An electron and a repulsive charge in a magic-angle cone with a Robin wall: local-energy bounds

In effective atomic units, H = −½∇² + 1/r acts in the 3D continuum region r < 4, cos θ > 1/√3, with ∂ψ/∂r = −½ψ at r = 4 and ψ = 0 on the cone. Bound E, the lowest level with the angular factor 3cos²θ − 1, from both sides. Levels are counted within that sector.

Bounds, including intermediate ones, are rounded outwards (lower ones down, upper ones up). Gaps and shortfalls come from the printed numbers.

Since 1/r ≥ 0.25, and the lowest level without it is at least 0.5599, E ≥ 0.8099.

The angular factor is an eigenfunction of the angular Laplacian with eigenvalue −6. Put r = 4x and write the radial function as r² f(x). On 0 < x < 1,
  Hf = [−x f″ − 6f′ + 8f]/(32x).
The boundary condition is f′(1) = −4f(1). If f > 0 inside, E lies between the extremes of the local energy e = Hf/f (Barta). For e to stay finite, f needs f′(0) = (4/3)f(0) (the cusp).

For f = a₀ + a₁x + a₂x² that means 4a₀ − 3a₁ = 0 and 4a₀ + 5a₁ + 6a₂ = 0, so f = 9 + 12x − 16x². Then e = (10 − 4x)/(9 + 12x − 16x²), which is least near x = 0.55 and greatest at x = 1, so 0.724 ≤ E ≤ 1.2.

Degree 7 allows:
  f = 12 + 16x − 15x² − 24x³ + 5x⁴ + 21x⁵ − 11x⁶ + x⁷,
  f′ = 16 − 30x − 72x² + 20x³ + 105x⁴ − 66x⁵ + 7x⁶,
  f″ = −30 − 144x + 60x² + 420x³ − 330x⁴ + 42x⁵,
  32x·Hf = 338x + 456x² − 372x³ − 1010x⁴ + 894x⁵ − 172x⁶ + 8x⁷,
  e = (169 + 228x − 186x² − 505x³ + 447x⁴ − 86x⁵ + 4x⁶)/(192 + 256x − 240x² − 384x³ + 80x⁴ + 336x⁵ − 176x⁶ + 16x⁷).
Expand both polynomials in x^j(1 − x)^(7 − j):
j | numerator | denominator | ratio
0 | 169 | 192 | 0.8802
1 | 1411 | 1600 | 0.8819
2 | 4731 | 5328 | 0.8880
3 | 7900 | 8976 | 0.8801
4 | 7042 | 7984 | 0.8820
5 | 3334 | 3744 | 0.8905
6 | 774 | 880 | 0.8795
7 | 71 | 80 | 0.8875
The denominators are positive, so f has no other zero and e is a weighted mean of the ratios. Rows 6 and 5 prove 0.8795 ≤ E ≤ 0.8905. Subdivision sharpens that to 0.8802 ≤ E ≤ 0.8875, with e least at x = 0.

The next level in the sector is Δ ≈ 1.37 higher. Polynomials fitted to flatten e about a numerical solution's energy, checked exactly, give:
degree | lower | upper | gap/Δ | seconds
4 | 0.854 | 0.900 | 0.034 | 0.007
6 | 0.8835 | 0.8857 | 0.0016 | 0.008
8 | 0.884647 | 0.884691 | 3.2e-5 | 0.01
10 | 0.88466910 | 0.88466967 | 4.2e-7 | 0.02

At E ≈ 0.8847 the eigenfunction's series begins 1 + 1.33x − 1.26x² − 1.99x³ + 0.548x⁴ + 1.22x⁵, and f/12 begins 1 + 1.33x − 1.25x² − 2x³ + 0.417x⁴ + 1.75x⁵. The printed f of degree 7 has ⟨r⟩ ≈ 3.230, against 3.230 for the eigenfunction (both uncertified). Its bounds are 0.0053 Δ apart, while its mean energy is only 1.2e-7 Δ above E (from unrounded values). The comparison bound falls short of the best upper bound by 0.055 Δ (potential's minimum).

The sector's lowest level of H + gr² is concave in g, with slope ⟨r²⟩. Local-energy bounds put it above 0.895387 at g = 0.001, above 0.873936 at g = −0.001 and below 0.884670 at g = 0. The two chords give 10.717 ≤ ⟨r²⟩ ≤ 10.734.